Exactly solvable pieces for the mixed-spin (1/2, 1) Heisenberg model on the pendant-spin Union Jack lattice, J = (1/2, 1, 1, 1/2)

Spins 1/2 (A and B sites) and 1 (C and D sites) sit on the infinite Union Jack lattice with one extra site hanging from every site. Its 2D cell has four sites (A, B, C, D), and A(1,0) is A shifted by (1,0) cells. Each cell's eight bonds form four symmetry classes:
class 1, J₁ = 1/2: A–A(1,0), A–A(0,1) (making a connected net)
class 2, J₂ = 1: A–B, A–B(1,0), A–B(0,−1), A–B(1,−1) (making a connected net)
class 3, J₃ = 1: A–C (to the pendant sites, making dimers)
class 4, J₄ = 1/2: B–D (to the pendant sites, making dimers)
H = Σ J Sᵢ·Sⱼ counts each bond once, with ħ = 1. Bound the ground-state energy per site, e.

Decimal bounds are rounded outwards (lower ones down, upper ones up). Gaps and percentages come from the printed numbers.

Let cₖ be the mean of ⟨S·S⟩ over class k. The classes have 1/2, 1, 1/4 and 1/4 bonds per site, so e = (1/4)c₁ + c₂ + (1/4)c₃ + (1/8)c₄. An operator inequality on a small piece, averaged over its symmetry copies, constrains c₁, c₂, c₃ and c₄ in any state. Minimizing e under such constraints gives a lower bound. A piece's sites are numbered as listed, and a sum of spins shares its letter with its quantum number.

Single bonds allow −3/4 ≤ c₁, c₂ ≤ 1/4 for spins 1/2 and 1/2 and −1 ≤ c₃, c₄ ≤ 1/2 for spins 1/2 and 1, so e ≥ −21/16, with the optimum c = (−3/4, −3/4, −1, −1).

Stars.
(a) On the four-arm star {A, B, A(1,0), A(−1,0), C}, K = S₂+S₃+S₄+S₅ and T = S₁+K give S₁·K = (1/2)T(T+1) − (1/2)K(K+1) − 3/8, with minimum −7/4 at (K, T) = (5/2, 2) (next −5/4 at (3/2, 1), then −3/4 at (1/2, 0)). Its bonds 1–3, 1–4 (class 1), 1–2 (class 2) and 1–5 (class 3) give 2c₁ + c₂ + c₃ ≥ −7/4, which the last optimum's −13/4 violates.
(b) The four-arm star {B, A, A(−1,0), A(0,1), D} has the levels of (a). Its bonds 1–2, 1–3, 1–4 (class 2) and 1–5 (class 4) give 3c₂ + c₄ ≥ −7/4, which the last optimum's −13/4 violates.
(c) On the five-arm star {A, B, B(1,0), B(0,−1), B(1,−1), C}, K = S₂+…+S₆ and T = S₁+K give S₁·K = (1/2)T(T+1) − (1/2)K(K+1) − 3/8, with minimum −2 at (K, T) = (3, 5/2) (next −3/2 at (2, 3/2), then −1 at (1, 1/2)). Its bonds 1–2, 1–3, 1–4, 1–5 (class 2) and 1–6 (class 3) give 4c₂ + c₃ ≥ −2, which the last optimum's −4 violates.
By (a), (b) and (c), e = (1/8)(2c₁ + c₂ + c₃) + (1/8)(3c₂ + c₄) + (1/8)(4c₂ + c₃) ≥ −7/32 − 7/32 − 1/4 = −11/16, now at c = (−1/4, −1/4, −1, −1).

Simplices gain nothing, as c = (−1/4, −1/4, −1, −1) still satisfies the one inequality kept for these pieces: c₁ + 2c₂ ≥ −3/4, from equal weights on the triangle {A, B, A(0,1)}.

Complete multipartite pieces gain nothing, as c = (−1/4, −1/4, −1, −1) still satisfies all 4 inequalities kept for these pieces, which aren't listed here.

Pieces with weighted inner bonds.
(d) On the 5-site piece {A, C, A(−1,0), B, B(0,−1)}, K = S₄+S₅, L = S₃+K, M = S₂+L and T = S₁+M give 3S₁·M + S₃·K = (3/2)T(T+1) − (3/2)M(M+1) + (1/2)L(L+1) − (1/2)K(K+1) − 3/2, with minimum −19/4 at (K, L, M, T) = (1, 1/2, 3/2, 1) and (1, 3/2, 5/2, 2) (next −15/4 at (0, 1/2, 3/2, 1)). Its bonds 1–3 (class 1), 1–4, 1–5, 3–4, 3–5 (class 2) and 1–2 (class 3), counted with their weights, give 3c₁ + 8c₂ + 3c₃ ≥ −19/4, which the last optimum's −23/4 violates.
(e) On the 6-site piece {B, D, A, A(0,1), A(−1,0), A(−1,1)}, K = S₃+S₄, L = S₅+S₆, M = S₂+K+L and T = S₁+M give 2S₁·M + S₅·S₆ + S₃·S₄ = T(T+1) − M(M+1) + (1/2)L(L+1) + (1/2)K(K+1) − 9/4, with minimum −7/2 at (K, L, M, T) = (0, 0, 1, 1/2), (0, 1, 2, 3/2) and (1, 1, 3, 5/2) (next −5/2 at (0, 1, 1, 1/2) and (1, 1, 2, 3/2)), up to swapping like groups of sites. Its bonds 3–4, 5–6 (class 1), 1–3, 1–4, 1–5, 1–6 (class 2) and 1–2 (class 4), counted with their weights, give 2c₁ + 8c₂ + 2c₄ ≥ −7/2, which the last optimum's −9/2 violates.
By c₃ ≥ −1, (c), (d) and (e), e = (1/12)c₃ + (1/24)(4c₂ + c₃) + (1/24)(3c₁ + 8c₂ + 3c₃) + (1/16)(2c₁ + 8c₂ + 2c₄) ≥ −1/12 − 1/12 − 19/96 − 7/32 = −7/12, now at c = (1/12, −1/4, −1, −5/6).

Trial states give upper bounds.
Put B and C down and A and D up in every cell. Then 0 of 2, 4 of 4, 1 of 1 and 1 of 1 bonds are antiparallel, so c = (1/4, −1/4, −1/2, −1/2) and e ≤ −3/8 = −0.375.
On each antiparallel bond, with i up and j down, now apply exp(−2iθ SˣᵢSʸⱼ), and write s = sin θ, u = cos θ. These gates commute, and a partner of spin S shortens a site's mean spin by u^(2S). Summing 2S over a site's partners gives m = 6 (A, B) and 1 (C, D). With g = uᵐ⁻¹, a gated bond's ⟨S·S⟩ is multiplied by gᵢgⱼ + s(gᵢ + gⱼ), and any other's by u^(2S) for each partner that its ends don't share:
  c₁ = (1/4)u⁸
  c₂ = −(1/4)u¹⁰ − (1/2)su⁵
  c₃ = −(1/2)u⁵ − (1/2)s − (1/2)su⁵
  c₄ = −(1/2)u⁵ − (1/2)s − (1/2)su⁵
At s = 0.25, c ≈ (0.1931, −0.2874, −0.6569, −0.6569) and e ≤ −0.4854.
Or isolate the bond {A, C} and the bond {B, D}, repeated in every cell. Rotation-averaged ground states make all other bonds vanish. So e ≤ (−1 − 1/2)/4 = −3/8 = −0.375.

Each row keeps the pieces above it, except in the last column. Gaps run from the exact fractions above to the −0.4854 of the gated state, relative to its magnitude.
pieces added | inequalities kept for these pieces (the strongest for each left side) | e ≥ | gap | e ≥ from these and single bonds
single bonds | 8 | −1.3125 | 170% | −1.3125
stars | 23 | −0.6875 | 42% | −0.6875
simplices | 1 | −0.6875 | 42% | −0.8125
complete multipartite pieces | 4 | −0.6875 | 42% | −0.8750
pieces with weighted inner bonds | 48 | −0.5834 | 20% | −0.5938
The last column also rests on:
  4c₂ ≥ −2, from equal weights on the square {A, A(1,0), B(1,0), B(1,−1)} (opposite corners first)
  4c₁ + 4c₂ ≥ −2, from equal weights on the square pyramid {B, A, A(−1,1), A(−1,0), A(0,1)}
  for simplices, e = (1/4)(−c₁) + (1/4)c₃ + (1/8)c₄ + (1/2)(c₁ + 2c₂) ≥ −1/16 − 1/4 − 1/8 − 3/8 = −13/16
  for complete multipartite pieces, e = (1/4)c₃ + (1/8)c₄ + (3/16)(4c₂) + (1/16)(4c₁ + 4c₂) ≥ −1/4 − 1/8 − 3/8 − 1/8 = −7/8
  for pieces with weighted inner bonds, e = (1/16)(−c₁) + (1/16)c₃ + (1/16)(3c₁ + 8c₂ + 3c₃) + (1/16)(2c₁ + 8c₂ + 2c₄) ≥ −1/64 − 1/16 − 19/64 − 7/32 = −19/32
Of the inequalities kept in all rows together, 68 aren't printed above, as no bound in the table needs them.

So −0.5834 ≤ e ≤ −0.4854. The gated state leaves slack 0.3431 in c₃ ≥ −1, 0.1935 in (c), 1.0594 in (d) and 0.2732 in (e). Multiplied by 1/12, 1/24, 1/24 and 1/16, that is 29%, 8%, 45% and 17% of the gap of 0.0980 (99% in all, owing to rounding). With e ≤ −0.4854, single bonds and the lettered inequalities force c₁ ≥ −0.649; −0.515 ≤ c₂ ≤ −0.019; c₃ ≤ 0.059.

Varying J₁ alone also uses:
  4c₁ + c₃ ≥ −2, from equal weights on the five-arm star {A, A(1,0), A(−1,0), A(0,1), A(0,−1), C}
  2c₁ + 3c₂ + 2c₃ ≥ −11/4, from weights 2 (1–2, 1–3, 1–4) and 1 (3–4) on the tailed triangle {A, C, B, A(−1,0)}
  6c₁ + 5c₂ + 3c₃ ≥ −19/4, from weights 3 (1–2, 1–3, 1–4, 1–5) and 1 (3–4, 3–5) on the 5-site piece {A, C, B, A(−1,0), A(0,1)}
  4c₁ + 8c₂ + 2c₄ ≥ −4, from weights 2 (1–2, 1–3, 1–4, 1–5, 1–6) and 1 (3–5, 3–6, 4–5, 4–6) on the 6-site piece {B, D, A, A(−1,1), A(−1,0), A(0,1)}
  8c₁ + 12c₂ ≥ −4, from weights 2 (1–2, 1–3, 1–4, 1–5, 1–6, 1–7, 1–8, 1–9) and 1 (2–3, 4–5, 6–7, 8–9) on the four-triangle windmill {A, B, A(−1,0), A(1,0), B(1,−1), A(0,1), B(1,0), A(0,−1), B(0,−1)}
The bound is then a broken line:
J₁ | optimal c | e ≥
0 to 1/4 | (1/4, −1/4, −1, −1) | −5/8 + (1/8)J₁
1/4 to 5/8 | (1/12, −1/4, −1, −5/6) | −29/48 + (1/24)J₁
5/8 to 3/4 | (−3/28, −5/28, −1, −13/14) | −61/112 − (3/56)J₁
3/4 to 13/12 | (−5/28, −5/28, −13/14, −6/7) | −29/56 − (5/56)J₁
13/12 to 49/36 | (−1/5, −1/5, −17/20, −3/4) | −81/160 − (1/10)J₁
49/36 to 29/18 | (−1/4, −1/6, −29/36, −5/6) | −17/36 − (1/8)J₁
29/18 to 2 | (−5/16, −1/8, −3/4, −7/8) | −27/64 − (5/32)J₁